Delsarte–Yudin and Cohn–Woo three-point bounds for 29 particles on the sphere S³ with the Riesz repulsion 1/r⁶

N = 29 classical particles lie on the unit sphere in ℝ⁴, and r is the chord between two. The energy E sums 1/r⁶ over all 406 pairs, and E₀ is its minimum.

Bounds are rounded outwards (lower ones down, upper ones up). The percentages that pairs and triples leave or close come from the printed bounds.

With t = x·y = 1 − r²/2, a pair has f(t) = 1/(2 − 2t)³. The zonal polynomials of S³ are P₁ = t, P₂ = (4t² − 1)/3, P₃ = 2t³ − t, P₄ = (16t⁴ − 12t² + 1)/5, P₅ = (16t⁵ − 16t³ + 3t)/3, P₆ = (64t⁶ − 80t⁴ + 24t² − 1)/7, … By the addition theorem, each structure factor S_k = 1 + (2/29) Σ_pairs P_k(t) is a sum of squares. For h = Σ c_k P_k,
E = 420.5 c₀ − 14.5 h(1) + Σ_pairs (f − h) + 14.5 Σ_(k≥1) c_k S_k,
so E₀ ≥ 420.5 c₀ − 14.5 h(1) if h ≤ f and c₁, c₂, … ≥ 0.

Where should h touch f? The uniform moments are ⟨t^j⟩ = 0, 1/4, 0, 1/8, 0, 5/64, … If S₁ to S_m vanished, a particle's 28 partners would have Σ t^j = 29⟨t^j⟩ − 1 = −1, 25/4, −1, 21/8, −1, 81/64, … up to j = m. Rule m, the Gauss or Radau quadrature for these sums, puts w partners at each root t of a polynomial. As f's derivatives are nonnegative, its Hermite interpolant there is an h ≤ f. Each has c_k ≥ 0, and proves E₀ ≥ 14.5 Σ w f. The last column is the rule's own 1 + Σ w P_(m+1)(t), which no real configuration can make negative. All entries are calculated from the unrounded t and w.
m | polynomial | t (w) | f(t) | lower bound | S_(m+1)
1 | 28t + 1 | −1/28 (28) | 0.1125 | 45 | −8.3
2 | (t + 1)(36t − 7) | −1 (5.4), 7/36 (22.6) | 0.01563, 0.2391 | 79 | −8.5
3 | 32t² + 4t − 7 | −0.534 (13.21), 0.409 (14.79) | 0.03460, 0.6067 | 136.7 | −3.6
4 | (t + 1)(42t² − 6t − 7) | −1 (1.77), −0.343 (14.45), 0.486 (11.78) | 0.01563, 0.05160, 0.9198 | 168.3 | −2.8
5 | 30t³ + 12t² − 11t − 2 | −0.765 (5.37), −0.164 (12.8), 0.530 (9.84) | 0.02272, 0.07917, 1.202 | 187.9 | 0.28
At m = 6 the rule needs w = −0.41 at t = −1. Rule 5 has S₇ = 4.6, S₈ = 1.5, S₉ = −1.6, S₁₀ = 0.99, S₁₁ = 1.0. Imposing S_k ≥ 0 up to k = 20 gives 190.51.

For an explicit h of degree 5, round the nodes to −0.8, −0.8, −0.2, −0.2, 0.5, 0.5 (doubled where h is tangent). Calculated unrounded and shown to 3 decimals, f's divided differences are
order 0: 0.021, 0.021, 0.072, 0.072, 1, 1
order 1: 0.036, 0.085, 0.181, 1.325, 6
order 2: 0.082, 0.16, 1.635, 6.678
order 3: 0.13, 1.134, 7.205
order 4: 0.772, 4.67
order 5: 2.998
h = 0.021 + 0.036(t + 0.8) + 0.082(t + 0.8)² + 0.13(t + 0.8)²(t + 0.2) + 0.772(t + 0.8)²(t + 0.2)² + 2.998(t + 0.8)²(t + 0.2)²(t − 0.5)
= 0.1 + 0.136t + 0.317t² + 2.635t³ + 5.269t⁴ + 2.998t⁵
= 0.838 + 2.39 P₁ + 3.201 P₂ + 2.816 P₃ + 1.647 P₄ + 0.562 P₅.
Here f − h = (t + 0.8)²(t + 0.2)²(t − 0.5)² f⁽⁶⁾(ξ)/720 ≥ 0, h(1) = 11.45 and E₀ ≥ 186.

Could real particles follow rule 5? Call its shells A, B, C. The polynomials ℓ_a = Σ ℓ_ak P_k that are 1 on shell a and 0 on the others are 0.2093 − 0.4695 P₁ + 0.9639 P₂, 0.3726 − 0.5647 P₁ − 1.7981 P₂, 0.4181 + 1.0342 P₁ + 0.8343 P₂. Sums of their products would be uniform averages, so a pair in shell c, at t, would carry 29 Σ ℓ_ak ℓ_bk P_k(t)/n_k − ℓ_a(1)δ_bc − ℓ_b(1)δ_ac triangles with the other sides a and b, where n_k = 1, 4, 9 counts harmonics. The table uses the unrounded t and ℓ, and takes each triangle on one of its sides.
ab on c | Gram determinant | count
AA on A | −1.653 | −0.02
AB on A | −0.391 | 0.282
AC on A | 0.169 | 4.105
BB on A | 0.319 | 6.919
BC on A | 0.24 | 5.595
CC on A | −0.576 | 0.138
BB on B | 0.91 | 4.529
BC on B | 0.694 | 4.364
CC on B | 0.319 | 3.127
CC on C | 0.455 | 4.695
The count is negative for AA on A. The count is positive, although a negative determinant forbids the triangle, for AB on A and CC on A.

For three distinct particles x, y, z let u = x·y, v = x·z, p = y·z − uv and q = (1 − u²)(1 − v²). The zonal polynomials of the azimuths about x become Q₀ = 1, Q₁ = p, Q₂ = (3p² − q)/2, Q₃ = (5p³ − 3pq)/2, Q₄ = (35p⁴ − 30p²q + 3q²)/8, Q₅ = (63p⁵ − 70p³q + 15pq²)/8, … Averaged over triples, M_k[i, j] = 27⟨u^i v^j Q_k⟩ + ⟨u^(i+j) (1 − u²)^k⟩ is positive semidefinite, by the same addition theorem, and the Gram determinant requires q ≥ p². A semidefinite program adds this up to total degree D, and interval arithmetic verifies its bound.
D | moments | nearest shells t (w) with w > 0.06, uncertified | lower bound | seconds
10 | 66 | −0.8 (4.2), −0.4 (4.9), −0.08 (9.4), 0.54 (9.5) | no gain | 0.6
12 | 101 | …, −0.41 (3.5), −0.28 (2.5), −0.06 (8.3), 0.52 (1.1), 0.54 (8.4) | 190.81 | 0.9
14 | 146 | …, −0.29 (6.3), −0.06 (5.9), 0.1 (1.3), 0.53 (6.8), 0.56 (2.5) | 191.76 | 3.7
16 | 203 | …, −0.15 (7.2), 0.06 (2.9), 0.26 (0.4), 0.54 (8.9), 0.59 (0.2) | 192.74 | 9.0

The best of 1000 numerical descents has, numerically, 16 kinds of site, with t from −0.897 to 0.619. Its verified energy gives 192.74 ≤ E₀ ≤ 198.56. Pairs alone leave 4.1% of the upper bound. Triples close 0% of that at D = 10, 3.7% at D = 12, 15.5% at D = 14 and 27.7% at D = 16, leaving 2.9%.

At D = 16 the gain over pairs (uncertified) falls to 17% without M₁, 44% without M₂, 33% without M₃, 78% without M₄ and 55% without M₅. It stays above 95% without any one of q ≥ p² and M₀. These tests don't cover the other constraints. S₁ to S₉ are 0, 0.00054, 0.00021, 0.011, 0.00089, 0.82, 3.7, 1.1, 0.19 in the relaxed optimum (where 0 means under 10⁻⁴) and 1.6×10⁻⁷, 0.0017, 0.0049, 0.0023, 0.013, 1.2, 3.1, 0.93, 0.63 in the trial. On the trial, the certificate's slack comes from penalized triangles (38%), M₄ (18%), M₅ (15%), M₃ (9%), M₆ (8%), M₂ (7%) and smaller terms (5%). No pair's slack can exceed the gap, so interval bounds on it show that a ground state has every r ≥ 0.57.